Entropy of a lattice gas with plaquette interactions

Each site of the infinite square lattice is empty (0) or occupied (1). Every 2×2 block has Boltzmann weight 1 with no particle, one particle or just a pair along x; and is otherwise forbidden. Bound κ = lim Z^(1/N), where Z sums these weights on a rectangle of N sites with free boundaries. The entropy per site is ln κ.

Bounds are rounded outwards (lower ones down, upper ones up), and the gaps between them come from the printed numbers.

Let λₙ and μₙ be the growth factors of Z per row on an open strip and on a cylinder, with rows of n sites along x. Building Z column by column instead uses a matrix S that is symmetric, because the weights are mirror symmetric. Rayleigh's principle for S, with half of a strip as trial vector, gives κ^(n−m) ≥ λₙ/λₘ for odd m < n, and tr Sⁿ gives κⁿ ≤ μₙ for even n (Calkin–Wilf).

Each growth factor is the top eigenvalue of a transfer matrix T. Rows equivalent under spatial symmetry form one class, as do those joined by a slash, which continue alike. Entry (i, j) sums the weights of all rows of class j that can follow one of class i. Rows that are forbidden, or that nothing can follow, are left out.

Strip of 1, on 0, 1: T = [1 1; 1 1], so λ₁ = 2.
Strip of 2, on 00, 01, 11: T = [1 2 1; 1 0 0; 1 0 0] has the characteristic factor x² − x − 3, so λ₂ = (1 + √13)/2 ≈ 2.3028. Closing it changes nothing, so μ₂ = λ₂.
Strip of 3, on 000, 001, 010/011/101/111: T = [1 2 5; 1 1 0; 1 0 0] has the characteristic factor x³ − 2x² − 6x + 5, so λ₃ ≈ 3.3465.
Cylinder of 3, on 000, 001/011/111: T = [1 7; 1 0], so μ₃ = (1 + √29)/2 ≈ 3.1926.
Strip of 4, on 0000, 0001, 0010/0011, 0101/0110/0111/1001/1011/1111: T = [1 2 4 9; 1 1 2 0; 1 1 0 0; 1 0 0 0] has the characteristic factor x⁴ − 2x³ − 16x² + 7x + 18, so λ₄ ≈ 4.8456.
Cylinder of 4, on 0000, 0001, 0011/0101/0111/1111: T = [1 4 11; 1 1 0; 1 0 0] has the characteristic factor x³ − 2x² − 14x + 11, so μ₄ ≈ 4.5469.
Strip of 5, on 00000, 00001, 00010/00011, 00100, 00101/00110/00111, 01001/01010/01011/01101/01110/01111/10011/10101/10111/11011/11111, 10001: T = [1 2 4 1 6 17 1; 1 1 2 1 3 0 0; 1 1 2 0 0 0 0; 1 2 0 0 0 0 1; 1 1 0 0 0 0 0; 1 0 0 0 0 0 0; 1 0 0 1 0 0 0] maps (49, 20, 14, 14, 10, 7, 9) to (347, 141, 97, 98, 69, 49, 63), so 69/10 ≤ λ₅ ≤ 347/49. Numerically, λ₅ ≈ 7.0216.
Strip of 6, on 000000, 000001, 000010/000011, 000100, 000101/000110/000111, 001001/001010/001011/001101/001110/001111, 001100, 010001/100011, 010010/010011/010101/010110/010111/011001/011011/011101/011110/011111/100101/100111/101011/101101/101111/110011/110111/111111, 100001: T = [1 2 4 2 6 12 1 4 31 1; 1 1 2 2 3 6 1 0 0 0; 1 1 2 1 3 0 0 0 0 0; 1 2 2 0 0 0 0 2 0 1; 1 1 2 0 0 0 0 0 0 0; 1 1 0 0 0 0 0 0 0 0; 1 2 0 0 0 0 0 0 0 1; 1 0 0 1 0 0 0 0 0 0; 1 0 0 0 0 0 0 0 0 0; 1 0 0 2 0 0 1 0 0 0], so λ₆ ≈ 10.174.
Cylinder of 6, on 000000, 000001, 000011, 000101/000111, 001001/001011/001111/010101/010111/011011/011111/111111: T = [1 6 6 12 39; 1 3 2 2 0; 1 2 1 0 0; 1 1 0 0 0; 1 0 0 0 0] maps (38, 10, 7, 5, 4) to (356, 92, 65, 48, 38), so 92/10 ≤ μ₆ ≤ 48/5. Numerically, μ₆ ≈ 9.3783.
Cylinder of 8, on 00000000, 00000001, 00000011, 00000101/00000111, 00001001/00001011/00001111, 00010001, 00010011/00010101/00010111/00011011/00011111, 00100101/00100111/00101011/00101101/00101111/00110011/00110111/00111111/01010101/01010111/01011011/01011111/01101111/01110111/01111111/11111111: T = [1 8 8 16 32 4 56 131; 1 5 4 6 8 1 7 0; 1 4 3 4 4 0 0 0; 1 3 2 2 0 0 0 0; 1 2 1 0 0 0 0 0; 1 2 0 0 0 1 0 0; 1 1 0 0 0 0 0 0; 1 0 0 0 0 0 0 0] maps (235, 58, 40, 28, 20, 19, 15, 12) to (4595, 1137, 779, 545, 391, 370, 293, 235), so 545/28 ≤ μ₈ ≤ 1137/58. Numerically, μ₈ ≈ 19.549.

Each eigenvalue lies between a Rayleigh quotient and the largest ratio (Tv)ᵢ/vᵢ of a positive vector (Collatz–Wielandt), and what follows uses those enclosures unrounded, or the exact values. The table skips some odd n, takes the best m, and gives the least gap so far in ln κ over the entropy, Δ ≈ 0.371 per site.
n | m | κ ≥ | κ ≤ | gap/Δ | time
2 | 1 | 1.1513 | 1.5175 | 74% | <0.01 s
3 | 1 | 1.2935 | – | 43% | <0.01 s
4 | 3 | 1.4479 | 1.4603 | 2.3% | <0.01 s
5 | 3 | 1.4485 | – | 2.2% | <0.01 s
6 | 5 | 1.4489 | 1.4522 | 0.61% | <0.01 s
8 | 7 | 1.4489 | 1.4501 | 0.22% | <0.01 s
10 | 9 | 1.44895 | 1.44939 | 0.082% | 0.02 s
12 | 11 | 1.44895 | 1.44914 | 0.035% | 0.03 s
14 | 13 | 1.448957 | 1.449034 | 0.014% | 0.1 s
16 | 15 | 1.448957 | 1.448991 | 0.0063% | 0.7 s

Parity matters here: λ₃/λ₂ = 1.4532 exceeds κ. The trial vector may also weight the states 0, 1 along each side of the strip: (2, 1) lifts √(λ₃/λ₁) from 1.2935 to 1.4142, and (4, 3) lifts √(λ₅/λ₃) from 1.44851 to 1.44872. Strips and cylinders with rows along y give 1.4439 ≤ κ ≤ 1.4500 up to n = 10.

Altogether 0.370843 ≤ ln κ ≤ 0.370868. With activities exp(∓0.02) for state 1, μ₁₆ gives κ ≤ 1.442843 and κ ≤ 1.455227. By convexity, with κ ≥ 1.448957, its share ρ of the sites obeys 0.2114 ≤ ρ ≤ 0.2159.